Temple's bound for H₈⁷⁺ as a piece of the diamond lattice

Nuclei 1–8, each of charge 1, are fixed at (0,2,1), (1,1,0), (2,0,1), (2,4,1), (3,1,2), (3,3,0), (4,0,3) and (4,2,1), in units of 2/√3. An electron in ℝ³, at distances r₁, …, r₈ from them, has H = −½Δ − 1/r₁ − … − 1/r₈ in atomic units. We enclose its ground energy E from a trial function's mean ⟨H⟩ and variance σ².

Bounds are rounded outwards (lower ones down, upper ones up), and gaps come from the printed numbers. Each basis's ⟨H⟩ and Eckart's numerator are rounded up, and ρ and Eckart's denominator down.

The point group Cs makes the sites within {1,4}, {2,6} and {3,8} equivalent. The distances, which the sums use unrounded, are
site | to 1 | to 2 | to 3 | to 4 | to 5 | to 6 | to 7 | to 8 | others' charge/distance, summed | ⟨H⟩ in its 1s orbital
1 | 0 | 2 | 3.27 | 3.27 | 3.83 | 3.83 | 5.66 | 4.62 | 2.03 | −2.50
2 | 2 | 0 | 2 | 3.83 | 3.27 | 3.27 | 5.03 | 3.83 | 2.33 | −2.77
3 | 3.27 | 2 | 0 | 4.62 | 2 | 3.83 | 3.27 | 3.27 | 2.40 | −2.83
5 | 3.83 | 3.27 | 2 | 3.83 | 0 | 3.27 | 2 | 2 | 2.63 | −3.05
7 | 5.66 | 5.03 | 3.27 | 5.66 | 2 | 5.03 | 0 | 3.27 | 1.86 | −2.33

The ground state has no node, so the group leaves it unchanged, and all trial functions below are invariant too. If ρ is at most the next level of that symmetry, then ⟨(H−E)(H−ρ)⟩ ≥ 0, so E ≥ ⟨H⟩ − σ²/(ρ − ⟨H⟩) once ⟨H⟩ < ρ. Birman–Schwinger with N Sturmian shells on each of the 8 sites and a bounded tail certifies these floors under the first three such levels:
N | lowest | second | third | time
2 | −5.61 | −5.59 | −5.56 | 30 ms
4 | −3.51 | −3.28 | −3.08 | 50 ms
6 | −3.31 | −2.95 | −2.63 | 0.2 s
8 | −3.28 | −2.91 | −2.57 | 0.9 s
9 | −3.276 | −2.899 | −2.561 | 2.0 s
So take ρ = −2.9.

As a first trial function u, add up
e^(−rᵢ²) for i = 1,4;
3e^(−rᵢ²) for i = 2,6;
5e^(−rᵢ²) for i = 3,8;
3e^(−0.12r₅²) + 10e^(−r₅²);
−e^(−0.12r₇²) + e^(−r₇²).
With T = −½Δ and V = T − H, normalized u has ⟨T⟩ = 0.568, ⟨V⟩ = 3.702, ‖Tu‖² = 1.059, 2⟨Tu,Vu⟩ = 5.478 and ⟨V²⟩ = 14.884. So ⟨H⟩ is in [−3.135, −3.134] and σ² = ‖Hu‖² − ⟨H⟩² ≈ 1.059 − 5.478 + 14.884 − 9.824, from unrounded integrals, is at most 0.641, which gives E ≥ −3.135 − 0.641/0.234 ≥ −5.88.

Now give each site Gaussians with exponents 0.025×2.5ʲ, j = 0–31 for s, 1–10 for p, 1–6 for d and 2–4 for f, and keep their combinations of that symmetry; the interval integrals take 28 s. Temple uses the Ritz vector, and Lehmann's bound is Temple's maximized over the basis, which grows in j or in angular momentum, whichever gives the smaller σ². The split is the percentage of σ² within 0.12 of a site, from 0.12 to 1.2, and beyond 1.2 (uncertified).
basis | size | ⟨H⟩ | σ² ≤ | split | Temple | Lehmann | its gap/(−E)
s, j≤3 | 20 | −3.151 | 0.501 | 33/51/16 | −5.15 | −5.06 | 58%
s, j≤6 | 35 | −3.208 | 0.332 | 67/21/12 | −4.29 | −4.19 | 30%
s, j≤10 | 55 | −3.209 | 0.131 | 38/30/32 | −3.64 | −3.60 | 12%
sp, j≤10 | 185 | −3.264 | 0.0531 | 84/6/10 | −3.41 | −3.40 | 4.2%
sp, j≤15 | 210 | −3.2643 | 0.0134 | 36/25/39 | −3.302 | −3.297 | 1.0%
spd, j≤15 | 336 | −3.2668 | 0.00504 | 92/3/5 | −3.281 | −3.280 | 0.40%
spd, j≤20 | 361 | −3.26682 | 0.000885 | 54/18/28 | −3.2693 | −3.2691 | 0.070%
spd, j≤25 | 386 | −3.26682 | 0.000471 | 14/34/52 | −3.2682 | −3.2680 | 0.036%
spdf, j≤25 | 473 | −3.266885 | 8.81×10⁻⁵ | 57/25/18 | −3.26713 | −3.26711 | 0.0069%
spdf, j≤31 | 503 | −3.266885 | 4.36×10⁻⁵ | 12/51/37 | −3.26701 | −3.26699 | 0.0032%
In the last row Temple's bound is 4.36×10⁻⁵/0.367 ≈ 0.00012 under ⟨H⟩, and beats the Sturmian floor −3.276.

Raising the top exponent from 23283 to 2.3×10⁶ divides σ² by 5.7 and lifts Temple's bound by 0.012, while the unrounded ⟨H⟩ moves by 8×10⁻⁹. A missing cusp costs variance in proportion to (charge × ψ)² at the site. The best ψ has |ψ| = 0.061 at {1,4}, |ψ| = 0.17 at {2,6}, |ψ| = 0.26 at {3,8}, |ψ| = 0.43 at {5} and |ψ| = 0.067 at {7}, which, counting every site, predicts shares of 2%, 15%, 35%, 47% and 1%; within 0.12 of the sites, the row spd, j≤15 has 2%, 14%, 36%, 47% and 1%.

Leaving out some of the 503 functions moves the two unrounded bounds as follows:
left out | ⟨H⟩ rises by | Lehmann falls by
j>10 | 6.9×10⁻⁶ | 0.11
exponents up to 0.0625 | 2.2×10⁻⁷ | 3.2×10⁻⁶
p | 0.0011 | 0.020
d | 0.00049 | 0.0059
f | 6.2×10⁻⁵ | 0.00080
those on {1,4} | 0.00083 | 0.0017
those on {2,6} | 0.0054 | 0.0060
those on {3,8} | 0.015 | 0.17
those on {5} | 0.018 | 0.020
those on {7} | 0.00044 | 0.0025

The second level's floor from N = 4, −3.28, is under E itself and can't serve as ρ. With ρ = −2.95 from N = 6, Temple's last gap would be 0.00014 in place of 0.00012. Lehmann's method with two levels under ρ = −2.57 gives E ≥ −3.26694. Its floor for the second level of this symmetry, with the second Ritz value, puts that level in [−2.88502, −2.88485], which is [0.38186, 0.38209] above E. By Eckart's inequality, at most (⟨H⟩ − E)/(ρ − E) ≤ 5.5×10⁻⁵/0.366 ≤ 0.00016 of the last Ritz vector's squared norm lies outside the true state. Altogether −3.26694 ≤ E ≤ −3.266885.